The ground-state spin of Cr₄Gd₃ as a pair of butterflies sharing a wing tip

Sites 1, 2, 5, 6 are Cr³⁺ (s = 3/2); sites 3, 4, 7 are Gd³⁺ (s = 7/2). H = Σ J Sᵢ·Sⱼ over 10 bonds (model values, cm⁻¹):
J = 4 on 1–2, 5–6
J = 2 on 1–4, 2–4, 4–5, 4–6
J = 1 on 1–3, 2–3, 5–7, 6–7
Without diagonalizing, which total spin from 1/2 to 33/2 has the least energy E(S)? M is the total Sᶻ.

Bounds are rounded outwards (lower ones down, upper ones up). Differences and the percentage come from the printed bounds.

Lieb–Mattis fails on the loop 1–2–3–1, with its 3 antiferromagnetic bonds. A best collinear state turns 3, 4, 7 down and frustrates 1–2, 5–6, for an energy −81 + 2×18 = −45 and |M| = 9/2.

S(A) sums the spins on the sites A, and a ⊗ b → c gives the sizes of two spins and of their sum. In a coupled state Sᵢ acts as gᵢS(A) (projection theorem), with g = 1 at first. Joining A to B adds the energy K times the product S(A)·S(B), where K = Σ J gᵢgⱼ over the bonds between them:
  Align S(4,7) to 7: g = 1/2.
  S₅ with S₆, 3/2 ⊗ 3/2 → 2: product (6 − 3.75 − 3.75)/2 = −0.75, K = 4, energy −3; g scales by 1/2 and 1/2.
  S₁ with S₂, 3/2 ⊗ 3/2 → 2: product (6 − 3.75 − 3.75)/2 = −0.75, K = 4, energy −3; g scales by 1/2 and 1/2.
  S(4,7) with S(5,6), 7 ⊗ 2 → 5: product (30 − 56 − 6)/2 = −16, K = 2×2×(1/2)×(1/2) + 2×1×(1/2)×(1/2) = 1.5, energy −24; g scales by (56 − 16)/30 = 4/3 and −1/3.
  S₃ with S(4,5,6,7), 7/2 ⊗ 5 → 17/2: product (80.75 − 15.75 − 30)/2 = 17.5, K = 0, energy 0; g scales by (15.75 + 17.5)/80.75 = 7/17 and 10/17.
  S(1,2) with S(3…7), 2 ⊗ 17/2 → 13/2: product (48.75 − 6 − 80.75)/2 = −19, K = 2×1×(7/17)×(1/2) + 2×2×(20/51)×(1/2) = 61/51, energy −1159/51.
So min E ≤ −2×3 − 24 − 1159/51 = −2689/51, with S = 13/2. A matrix-product state certifies E(13/2) ≤ −53.824. Any sector with a lower bound above that is out.

Split H − 10M into solvable pieces, whose minima add up to a lower bound. M′ is a piece's own M:
  S₁·S₂ − 0.5M′ is least at 3/2 ⊗ 3/2 → 0: −3.75 − 0.5×0 = −3.75; likewise S₅·S₆
  0.5 S(1,2,3)² − 4.5M′ is least at spin 7/2: 0.5×15.75 − 4.5×(7/2) = −7.875; likewise S(5,6,7)²
  S(1,2,4)² − 5M′ is least at spin 3/2: 3.75 − 5×(3/2) = −3.75; likewise S(4,5,6)²
Bonds in several pieces get their full J: 2 + 2×1 = 4 on 1–2 (and bonds equivalent by symmetry). The pieces' fields total 5 + 4.5 + 0.5 = 10 on 1, 2, 5, 6; 4.5 on 3, 7; 2×5 = 10 on 4. The field missing on single spins costs at most 2×5.5×(7/2) = 38.5. Subtract the squares' s(s+1) terms, 69.75. The sum is −2×3.75 − 2×7.875 − 2×3.75 − 38.5 − 69.75 = −139, so at M = S, E(S) ≥ −139 + 10S. That reaches −53.824 at S ≈ 8.52, and excludes S ≥ 19/2.

A moment bound minimizes ⟨H⟩ requiring only ⟨O†O⟩ ≥ 0 for spin polynomials O of a given degree (at degree 3, scalars and vectors on connected sites), and that S² acts as S(S+1) in the moments used. Optimality adds two facts about a sector's lowest state: ⟨[H, Sᵢ·Sⱼ×Sₖ]⟩ = 0, and ⟨[O, [H, O]]⟩ ≥ 0 for O = Σ c Sᵢ·Sⱼ. Certified bounds on E(S) (costs are for S = 13/2), with a dash where one wasn't run:
S | multiplets | degree 1 (7 moments, <0.1 s) ≥ | degree 2 (61, <0.1 s) ≥ | + optimality (61, 0.1 s) ≥ | + degree 3 (182, 0.3 s) ≥ | trial ≤
1/2 | 452 | −53.729 | – | – | – | –
3/2 | 856 | −56.561 | −48.089 | – | – | –
5/2 | 1170 | −59.264 | −49.827 | – | – | –
7/2 | 1364 | −61.938 | −51.584 | – | – | –
9/2 | 1426 | −64.482 | −53.356 | – | – | −53.013
11/2 | 1368 | −65.437 | −54.657 | −54.606 | −54.137 | −53.493
13/2 | 1218 | −64.379 | −53.982 | −53.937 | −53.828 | −53.824
15/2 | 1012 | −61.311 | −51.179 | −51.143 | −51.061 | −50.086
17/2 | 786 | −56.238 | −46.226 | – | – | –
The spins not listed are already excluded.

Degree 1 removes S = 1/2; degree 2 removes S = 3/2 to 9/2, 15/2 and 17/2; optimality removes none; degree 3 removes none. E(13/2) is enclosed to 0.004 cm⁻¹ (0.0074% of 53.824). The bounds don't decide between S = 11/2 and 13/2. The trial energy for S = 11/2 is 0.331 cm⁻¹ above that for 13/2, and E(11/2) is enclosed to 0.644. The collinear 9/2 is ruled out.

Uncertified mean ⟨Sᶻᵢ⟩ at M = S = 13/2 in the last relaxation (trial state in brackets): −0.82 (−0.82) on {1,2,5,6}, 3.38 (3.38) on {3,7}, 2.99 (2.99) on {4}. Over all sites they add up to M, apart from rounding.